Cutting planes from counting electrons and coupling spins: 7 electrons in 7 orbitals of the radical cation of pyrrolidine with its N–H12 bond stretched to 2.00 Å

C₄H₉N⁺, the radical cation of pyrrolidine (SMILES C1CCNC1, with its heavy atoms numbered from the left), with its N–H12 bond stretched from 1.01 to 2.00 Å. Bond lengths in Å: C3–H10, C5–H14 1.10. We keep 7 electrons in 7 localized ROHF/6-31G orbitals of the doublet, and freeze the other 32. Filled in the mean field: 1 = σ(N–H12), 2 = σ(C3–H10), 3 = σ(C5–H14). Half filled: 4 = p(N). Empty: 5 = σ*(N–H12), 6 = σ*(C3–H10), 7 = σ*(C5–H14).

H = Σ h_pq E_pq + ½ Σ (pq|rs)(E_pq E_rs − δ_qr E_ps), where E_pq = a_p†a_q + b_p†b_q, and a and b annihilate up and down electrons. Our bounds are for this finite model, defined by these rounded integrals, with h_pq = h_qp, (pq|rs) = (qp|rs) = (rs|pq) and all others zero. Repulsion integrals under 8 were replaced by their mean field. All energies are in millihartree.
h11 = −3069, h22 = −2663, h33 = −2663, h44 = −2830, h55 = −2169, h66 = −1750, h77 = −1750, h12 = −34, h13 = −34, h15 = −413, h16 = 8, h17 = 8, h23 = 6, h24 = 99, h25 = 14, h26 = −127, h34 = −99, h35 = 14, h37 = −127, h46 = −52, h47 = 52, h56 = −24, h57 = −24, h67 = −13
(11|11) = 628, (11|22) = 255, (11|33) = 255, (11|44) = 530, (11|55) = 463, (11|66) = 245, (11|77) = 245, (22|22) = 676, (22|33) = 160, (22|44) = 292, (22|55) = 205, (22|66) = 631, (22|77) = 158, (33|33) = 676, (33|44) = 292, (33|55) = 205, (33|66) = 158, (33|77) = 631, (44|44) = 625, (44|55) = 354, (44|66) = 283, (44|77) = 283, (55|55) = 548, (55|66) = 199, (55|77) = 199, (66|66) = 640, (66|77) = 157, (77|77) = 640
(14|14) = 69, (15|15) = 134, (24|24) = 16, (26|26) = 156, (34|34) = 16, (37|37) = 156, (45|45) = 14, (46|46) = 9, (47|47) = 9
(11|15) = 134, (11|16) = −8, (11|17) = −8, (11|24) = −39, (11|26) = 23, (11|34) = 39, (11|37) = 23, (11|46) = 28, (11|47) = −28, (22|14) = −10, (22|15) = 36, (22|24) = 52, (22|25) = −14, (22|26) = 9, (22|34) = 17, (22|37) = 17, (22|46) = −20, (22|47) = −11, (33|14) = 10, (33|15) = 36, (33|24) = −17, (33|26) = 17, (33|34) = −52, (33|35) = −14, (33|37) = 9, (33|46) = 11, (33|47) = 20, (44|15) = 147, (44|24) = −47, (44|26) = 34, (44|34) = 47, (44|37) = 34, (44|46) = 33, (44|47) = −33, (55|15) = −35, (55|24) = −22, (55|25) = 10, (55|26) = 13, (55|34) = 22, (55|35) = 10, (55|37) = 13, (55|46) = 15, (55|47) = −15, (66|14) = −8, (66|15) = 34, (66|24) = 49, (66|25) = −13, (66|26) = −11, (66|34) = 16, (66|37) = 17, (66|46) = −24, (66|47) = −11, (77|14) = 8, (77|15) = 34, (77|24) = −16, (77|26) = 17, (77|34) = −49, (77|35) = −13, (77|37) = −11, (77|46) = 11, (77|47) = 24
(12|14) = −8, (13|14) = 8, (14|45) = 25, (15|24) = −15, (15|26) = 9, (15|34) = 15, (15|37) = 9, (15|46) = 12, (15|47) = −12, (24|26) = −13, (24|46) = −8, (26|46) = 25, (34|37) = 13, (34|47) = −8, (37|47) = −25

How far can a lower bound on the energy E of the lowest doublet be raised by linear inequalities that can be derived by hand, with no new matrix conditions? The variational 2-RDM (two-electron reduced density matrix) lower bound, or bootstrap, is a semidefinite program. Its unknowns are the one- and two-body moments (expectation values), and it minimizes ⟨H⟩ under conditions that the true state meets. The moments that it finds, the minimizer, need not be those of any state. They can be taken real, and averaged over spin rotations. For an open shell, averaging over rotations makes the program smaller but the bound weaker. We start with the sum rules ⟨N⟩ = 7, ⟨E_pq N⟩ = 7⟨E_pq⟩ and ⟨S²⟩ = ¾, and with ⟨O†O⟩ ≥ 0 for every O that removes two electrons (the P condition), adds two (Q) or moves one (G). At each step we try several further conditions, and keep the cheapest that gains at least half as much as the best.

For orbital 1, say, n1 = E11, m1 = 2 − n1, q1 = n1 − 1, S1 is its spin, and z1, s1 and d1 project on zero, single and double occupation. A configuration lists the number of electrons in each orbital. The upper bound comes from a trial state, here the lowest doublet eigenvector, at −12887.314. Its main configurations, with their weights rounded down, are 2221000 94.3%, 0221200 2.0%, 1221100 1.6%, 2021020 0.76%, 2201002 0.76%, 1212100 0.03%. Numbers are computed in floating point unless they are called proved. Proved bounds are rounded outwards. Unproved energies and gains can be off by 1 in their last digit, as we round them so that they add up. Working uses the printed numbers, an expectation value given without working uses the unrounded moments, and a 0 may be a small number rounded.

Step 1. P, Q and G give −12893.137, which leaves a gap of 5.823. We show a few of the moments, rounded, in units of 10⁻⁴. We mostly pick ones that differ a lot from the trial state's, or that a test below depends on.
moment | meaning | trial state | minimizer
d5 | σ*(N–H12) doubly occupied | 213 | 263
d7 | σ*(C5–H14) doubly occupied | 84 | 90
n5 | electrons in σ*(N–H12) | 611 | 832
q4 | excess electrons in p(N) | 2 | −123
m1n5 | holes in σ(N–H12) times electrons in σ*(N–H12) | 1032 | 1301
q4n5 | excess electrons in p(N) times electrons in σ*(N–H12) | 5 | 57
E51² | a pair from σ(N–H12) to σ*(N–H12) | −2851 | −3136
Against the trial state, the minimizer changes the terms of H that move no electrons by +8.50. Among the others, it saves most on moving a pair from σ(N–H12) to σ*(N–H12) (−3.83), then an electron from σ(N–H12) to σ*(N–H12) (−2.81).

To find the numbered tests, we scan thousands of simple inequalities at the minimizer, and pick a few that it breaks, favouring short ones with a large estimated gain.

(1) An odd number of electrons in σ(N–H12) leaves a net spin. With Y = m1 − 2 n5 + 1 and T = S1 + 2 S7, Y + 2Tz is odd, so its square is at least 1, and averaging over rotations gives 3Y² + 4T² ≥ 3.
⟨Y²⟩ = ⟨1 + 3 m1 + 2 z1 + 8 d5 − 4 m1n5⟩ = 10000 + 3(691) + 2(294) + 8(263) − 4(1301) = 9561
⟨T²⟩ = ⟨¾ s1 + 3 s7 + 4 S1·S7⟩ = ¾(103) + 3(4) + 4(4) ≈ 105
⟨3Y² + 4T² − 3⟩ = 3(9561) + 4(105) − 30000 = −897, which is impossible. The trial state gives 86.

(2) An orbital that is empty or doubly occupied acts as a spin ½ (Anderson's pseudospin), which adding a pair flips. W = ¼[(n4 − 1)(n5 − 1) + (E45² + E54²)] is a product of the pseudospins of p(N) and σ*(N–H12). It is ¼ or −¾ if neither is singly occupied, and otherwise 0. So W ≤ ¼(1 − s4).
⟨¼(1 − s4) − W⟩ = ⟨¼ + ¼ q4 − ¼ s4 − ¼ q4n5 − ½ E54²⟩ = 2500 + ¼(−123) − ¼(9872) − ¼(57) − ½(20) = −23, which is impossible. The trial state gives 4.1. Mixing in 23/27.1 ≈ 85% of the trial state would repair it, so alone it can close at most that much of the gap.

(3) X = n5 − m1, the electrons in σ(N–H12) and σ*(N–H12) less 2, takes integer values, so X² ≥ X.
⟨X⟩ = ⟨n5 − m1⟩ = 832 − 691 = 141
⟨X²⟩ = ⟨m1 + n5 + 2 z1 + 2 d5 − 2 m1n5⟩ = 691 + 832 + 2(294) + 2(263) − 2(1301) = 35
⟨½X(X − 1)⟩ = ½(35) − ½(141) = −53, which is impossible. The trial state gives 0.5.

A condition's cost is its number of Lagrange multipliers: one for an equation or inequality, and r(r + 1)/2 for each spin block with r rows, which makes 3724 for P, Q and G. Its gain is the rise in the bound when we add it and solve again.
condition | cost | gain
(1) alone | 1 | 0.294
(2) alone | 1 | 0.081
(3) alone | 1 | 0.649
(1), (2) and (3) | 3 | 0.679
(3) for every choice of orbitals | 21 | 0.649
(2) for every choice of orbitals | 42 | 0.081
(1) for every choice of orbitals | 210 | 0.379
We keep (3) alone, and the gap falls to 5.174.

Step 2.
moment | meaning | trial state | minimizer
m1n5 | holes in σ(N–H12) times electrons in σ*(N–H12) | 1032 | 1298
S1·S4 | spin correlation of σ(N–H12) and p(N) | 12 | 79
S2·S4 | spin correlation of σ(C3–H10) and p(N) | −1 | −33
S4·S5 | spin correlation of p(N) and σ*(N–H12) | −128 | −68
E51² | a pair from σ(N–H12) to σ*(N–H12) | −2851 | −3171

(4) An odd number of electrons in σ(N–H12), σ(C5–H14) and σ*(C5–H14) leaves a net spin. With Y = m1 + m3 − 2 n5 − n7 + 1 and T = S1 − S3 − S7, Y + 2Tz is odd, so 3Y² + 4T² ≥ 3.
⟨Y²⟩ = ⟨1 + 3 m1 + 3 m3 − n7 + 2 z1 + 2 z3 + 8 d5 + 2 d7 + 2 m1m3 − 4 m1n5 − 2 m1n7 − 4 m3n5 − 2 m3n7 + 4 n5n7⟩ = 10000 + 3(712) + 3(188) − 182 + 2(306) + 2(90) + 8(280) + 2(89) + 2(149) − 4(1298) − 2(107) − 4(140) − 2(356) + 4(91) = 9712
⟨T²⟩ = ⟨¾ s1 + ¾ s3 + ¾ s7 − 2 S1·S3 − 2 S1·S7 + 2 S3·S7⟩ = ¾(100) + ¾(8) + ¾(4) − 2(2) − 2(3) + 2(1) = 76
⟨3Y² + 4T² − 3⟩ = 3(9712) + 4(76) − 30000 = −560, which is impossible. The trial state gives 81.

(5) The spin of p(N) can couple to σ(N–H12) only while that holds one electron, and S1·S4 is −¾ in a singlet and ¼ in a triplet. So S1·S4 ≤ ¼ s1.
⟨¼ s1 − S1·S4⟩ = ¼(100) − 79 = −54, which is impossible. The trial state gives 34. So alone it can close at most 54/88 ≈ 61% of the gap.

(6) Let T = S2 + S3 + S4, the spin of σ(C3–H10), σ(C5–H14) and p(N), and X = s4 − s2 − s3. If just 4 is singly occupied, X = 1 and a spin is left over, so T² ≥ ¾. Otherwise X ≤ 0. So T² ≥ ¾X.
⟨T² − ¾X⟩ = ⟨(3/2) s2 + (3/2) s3 + 2 S2·S3 + 2 S2·S4 + 2 S3·S4⟩ = (3/2)(8) + (3/2)(8) + 2(1) + 2(−33) + 2(−33) = −106, which is impossible. The trial state gives 33. So alone it can close at most 106/139 ≈ 76% of the gap.

condition | cost | gain
(4) alone | 1 | 0.105
(5) alone | 1 | 0.250
(6) alone | 1 | 0.058
(1) alone | 1 | 0.026
(5) for every choice of orbitals | 42 | 0.293
(6) for every choice of orbitals | 105 | 0.059
(1) for every choice of orbitals | 210 | 0.067
The last addition has cut the gain of (1) from 0.294 to 0.026. We keep (5) alone, and the gap falls to 4.924.

Step 3.
moment | meaning | trial state | minimizer
n5 | electrons in σ*(N–H12) | 611 | 756
m1q4 | holes in σ(N–H12) times excess electrons in p(N) | 5 | 131
S2·S4 | spin correlation of σ(C3–H10) and p(N) | −1 | −25
E51 | an electron from σ(N–H12) to σ*(N–H12) | −878 | −867
E41² | a pair from σ(N–H12) to p(N) | 0 | −73

(7) W = ¼[(n1 − 1)(n4 − 1) + (E14² + E41²)] is a product of the pseudospins of σ(N–H12) and p(N). It is ¼ or −¾ if neither is singly occupied, and otherwise 0. So W ≥ −¾(1 − s4).
⟨¾(1 − s4) + W⟩ = ⟨¾ + ¼ q4 − ¾ s4 − ¼ m1q4 + ½ E41²⟩ = 7500 + ¼(−34) − ¾(9941) − ¼(131) + ½(−73) = −33.5, which is impossible. The trial state gives 13.8. So alone it can close at most 33.5/47.3 ≈ 71% of the gap.

(8) W = S2·S4 − S1·S2 vanishes unless σ(C3–H10) has an unpaired electron. If only orbital 4 has one too, W ≥ −¾, and if only 1 has, W ≥ −¼. If both have, W is 0 in the quartet and ±½√3 in the doublets. So, rounding down, W ≥ −⅞ s2.
⟨⅞ s2 + S2·S4 − S1·S2⟩ = ⅞(10) + (−25) − 6 = −22.25, which is impossible. The trial state gives 9.8. So alone it can close at most 22.25/32.05 ≈ 69% of the gap.

condition | cost | gain
(7) alone | 1 | 0.043
(8) alone | 1 | 0.014
(4) alone | 1 | 0.127
(7) and (8) | 2 | 0.066
(7) for every choice of orbitals | 42 | 0.043
(8) for every choice of orbitals | 210 | 0.031
(1) for every choice of orbitals | 210 | 0.088
We keep (4) alone, and the gap falls to 4.797.

Step 4.
moment | meaning | trial state | minimizer
n5 | electrons in σ*(N–H12) | 611 | 744
m1m2 | holes in σ(N–H12) times holes in σ(C3–H10) | 16 | 148
m2n6 | holes in σ(C3–H10) times electrons in σ*(C3–H10) | 334 | 355
S2·S4 | spin correlation of σ(C3–H10) and p(N) | −1 | −30
E51 | an electron from σ(N–H12) to σ*(N–H12) | −878 | −875
Against the trial state, the minimizer changes the terms of H that move no electrons by +7.71. Among the others, it saves most on moving an electron from σ(N–H12) to σ*(N–H12) (−3.05), then a pair from σ(N–H12) to σ*(N–H12) (−2.71), then two electrons from σ(N–H12) and σ(C3–H10) to p(N) and σ*(N–H12) (−0.99).

(9) An odd number of electrons in σ(N–H12), σ(C3–H10) and σ*(C3–H10) leaves a net spin. With Y = m1 − m2 + n6 − 1 and T = S1 − S2 − S6, Y + 2Tz is odd, so 3Y² + 4T² ≥ 3.
⟨Y²⟩ = ⟨1 − m1 + 3 m2 − n6 + 2 z1 + 2 z2 + 2 d6 − 2 m1m2 + 2 m1n6 − 2 m2n6⟩ = 10000 − 707 + 3(190) − 181 + 2(274) + 2(90) + 2(89) − 2(148) + 2(84) − 2(355) = 9750
⟨T²⟩ = ⟨¾ s1 + ¾ s2 + ¾ s6 − 2 S1·S2 − 2 S1·S6 + 2 S2·S6⟩ = ¾(160) + ¾(10) + ¾(4) − 2(7) − 2(6) + 2(1) = 106.5
⟨3Y² + 4T² − 3⟩ = 3(9750) + 4(106.5) − 30000 = −324, which is impossible. The trial state gives 86. So alone it can close at most 324/410 ≈ 79% of the gap.

(10) The spin of p(N) can couple to σ(C3–H10) only while that holds one electron. So S2·S4 ≥ −¾ s2.
⟨¾ s2 + S2·S4⟩ = ¾(10) + (−30) = −22.5, which is impossible. The trial state gives 8.2. So alone it can close at most 22.5/30.7 ≈ 73% of the gap.

condition | cost | gain
(9) alone | 1 | 0.068
(10) alone | 1 | 0.015
(7) and (8) | 2 | 0.022
(10) for every choice of orbitals | 42 | 0.028
(9) for every choice of orbitals | 105 | 0.068
(1) for every choice of orbitals | 210 | 0.014
We keep (9) alone, and the gap falls to 4.729.

Step 5.
moment | meaning | trial state | minimizer
n5 | electrons in σ*(N–H12) | 611 | 742
z3 | σ(C5–H14) empty | 82 | 89
m2n5 | holes in σ(C3–H10) times electrons in σ*(N–H12) | 18 | 147
m3n7 | holes in σ(C5–H14) times electrons in σ*(C5–H14) | 334 | 356
S3·S4 | spin correlation of σ(C5–H14) and p(N) | −1 | −30

(11) The spin of p(N) can couple to σ(C5–H14) only while that holds one electron. So S3·S4 ≥ −¾ s3.
⟨¾ s3 + S3·S4⟩ = ¾(11) + (−30) = −21.75, which is impossible. The trial state gives 8.2. So alone it can close at most 21.75/29.95 ≈ 73% of the gap.

(12) An odd number of electrons in σ(C5–H14), p(N) and σ*(C5–H14) leaves a net spin. With Y = m3 − q4 − n7 and T = S3 + S4 − S7, Y + 2Tz is odd, so 3Y² + 4T² ≥ 3.
⟨Y²⟩ = ⟨1 + m3 + n7 + 2 z3 − s4 + 2 d7 − 2 m3q4 − 2 m3n7 + 2 q4n7⟩ = 10000 + 190 + 182 + 2(89) − 9946 + 2(89) − 2(14) − 2(356) + 2(−3) = 36
⟨T²⟩ = ⟨¾ s3 + ¾ s4 + ¾ s7 + 2 S3·S4 − 2 S3·S7 − 2 S4·S7⟩ = ¾(11) + ¾(9946) + ¾(4) + 2(−30) − 2(1) − 2(11) ≈ 7387
⟨3Y² + 4T² − 3⟩ = 3(36) + 4(7387) − 30000 = −344, which is impossible. The trial state gives 34.

condition | cost | gain
(11) alone | 1 | 0.012
(12) alone | 1 | 0.022
(11) and (12) | 2 | 0.022
(7) and (8) | 2 | 0.006
(11) for every choice of orbitals | 42 | 0.026
(10) for every choice of orbitals | 42 | 0.026
(12) for every choice of orbitals | 105 | 0.056
We keep (12) for every choice of orbitals, and the gap falls to 4.673.

Erdahl's T1 condition is ⟨O†O + OO†⟩ ≥ 0 for any sum O of products of three annihilators. The three-body terms cancel. T2 is like T1, but for products of a creator followed by two annihilators. T2′ extends T2 by letting each of its two squares add its own single annihilators, on any of the same orbitals, to O.
These five additions cost 109, and close 20% of the gap. Leaving out each addition in turn would lose 0.257, 0.268, 0.084, 0.005 and 0.056. For comparison, P, Q and G would leave 0.944 with all of T1 at a cost of 6958, or 0.181 with all of T2′ at a cost of 74781. On top of all of T2′, our inequalities would add next to nothing.

For the member of the multiplet with Sz = S, which S₊ annihilates, instead of the average over rotations, P, Q and G alone would cost 10675 and leave an energy gap of 1.123.

For the conditions that we kept, the Lagrange multipliers write H as a constant plus terms with nonnegative expectation values (a sum-of-squares certificate, too long to print). Rounding them and the trial state, checking in exact arithmetic and rounding the result outwards proves −12891.987 ≤ E ≤ −12887.314.
Evaluating the certificate in the trial state shows where the remaining gap is, rounded so as to add up: 0.337 in P, 0.754 in Q, 3.208 in G, 0.008 in (3), 0.279 in (5), 0.029 in (4), 0.017 in (9) and 0.041 in (12) for every choice of orbitals.